Temple and Schur bounds for Mn₄ as a centred triangle

Site 1 is Mn³⁺ (s = 2); sites 2, 3, 4 are Mn²⁺ (s = 5/2). H = Σ J Sᵢ·Sⱼ over 6 bonds (model values, cm⁻¹):
J = 5 on 1–2
J = 4 on 1–3
J = 3 on 1–4
J = 1 on 2–3, 2–4, 3–4
Bound E(S), the lowest energy of total spin S, and find the ground state's spin.

Bounds are rounded outwards (lower ones down, upper ones up), and the squared elements w and the terms of Schur's sum are rounded up. Errors and differences come from the printed numbers.

With S(…) summing spins, H is H₀ = S₂·S₄ + S(2,4)·S₃ + 4 S₁·S(2,3,4) plus V = S₁·S₂ − S₁·S₄. If S(2,4) and S(2,3,4) have spins a and b, H₀ has Kambe's levels ε = −1.5 b(b+1) + 2 S(S+1) − 25.125. Piece by piece,
  S₁·S₂ ≥ −2×(5/2 + 1) = −7
  −S₁·S₄ ≥ −2×(5/2) = −5
So V ≥ −7 − 5 = −12.

By Weyl, a sector's nth level is at least its nth ε − 12; ρ is this bound for n = 2. Its first Kambe state has ⟨H⟩ = η ≥ E, where each bond of V adds J × projection factors × the dot product of the groups it joins. V's squared elements w to other states follow from 6j symbols, and only nonzero ones are listed. Temple gives E ≥ η − Σw/(ρ − η) if η < ρ. The Schur complement gives E ≥ L if L < ρ and Σ w/(ε − 12 − L) ≤ η − L.

S = 11/2, 15 multiplets: (a, b) = (5, 15/2) at ε = −49.25, (4, 13/2) at −26.75, (5, 13/2) at −26.75, (3, 11/2) at −7.25, …
  η = −49.25 + 1×(1/3)×(−17) − 1×(1/3)×(−17) = −49.25, and ρ = −38.75.
  To (4, 13/2) at −26.75: w = (1 + 1)²×44/21 < 8.381
  Temple: E ≥ −49.25 − 8.381/10.5 ≥ −50.049.
  Schur: L = −49.996 works, as 8.381/11.246 ≤ 0.7453 ≤ 0.746.

S = 9/2, 20 multiplets: (a, b) = (4, 13/2) at ε = −48.75, (5, 13/2) at −48.75, (3, 11/2) at −29.25, (4, 11/2) at −29.25, …
  η = −48.75 + 1×(4/13)×(−15) − 1×(4/13)×(−15) = −48.75. The lowest ε is degenerate, so Weyl's E ≥ −60.75 stands.

S = 7/2, 22 multiplets: (a, b) = (3, 11/2) at ε = −47.25, (4, 11/2) at −47.25, (5, 11/2) at −47.25, (2, 9/2) at −30.75, …
  η = −47.25 + 1×(3/11)×(−13) − 1×(3/11)×(−13) = −47.25. The lowest ε is degenerate, so Weyl's E ≥ −59.25 stands.

S = 5/2, 21 multiplets: (a, b) = (2, 9/2) at ε = −44.75, (3, 9/2) at −44.75, (4, 9/2) at −44.75, (5, 9/2) at −44.75, …
  η = −44.75 + 1×(2/9)×(−11) − 1×(2/9)×(−11) = −44.75. The lowest ε is degenerate, so Weyl's E ≥ −56.75 stands.

Diagonalization certifies −49.62703 ≤ E(11/2) ≤ −49.62702. Errors from that upper end, relative to η − E ≈ −49.25 + 49.62702 = 0.37702, with Schur and Ritz keeping the lowest Kambe states exactly:
  Weyl: ≥ −61.25 (3083%)
  Temple: ≥ −50.049 (112%)
  1 state: ≥ −49.996 (97.9%), ≤ −49.25 (100%)
  3 states: ≥ −49.6309 (1.0%), ≤ −49.617 (2.7%)
  6 states: ≥ −49.62707 (0.013%), ≤ −49.62685 (0.045%)
With the true second level, about −28.39, in place of ρ, Temple's formula would give −49.25 − 8.381/20.86 ≈ −49.652, an error of 6.6%.

For other spins Weyl gives E(3/2) ≥ −53.25 from (1, 7/2), E(1/2) ≥ −48.75 from (0, 5/2), E(13/2) ≥ −35.25 from (5, 15/2), and no less for the rest. That leaves S = 3/2, 5/2, 7/2, 9/2 and 11/2 open. With every sector diagonalized, E(7/2) ≤ −50.8589 and any other spin has E ≥ −50.66, so 7/2 is lowest, by at least 0.1989 cm⁻¹.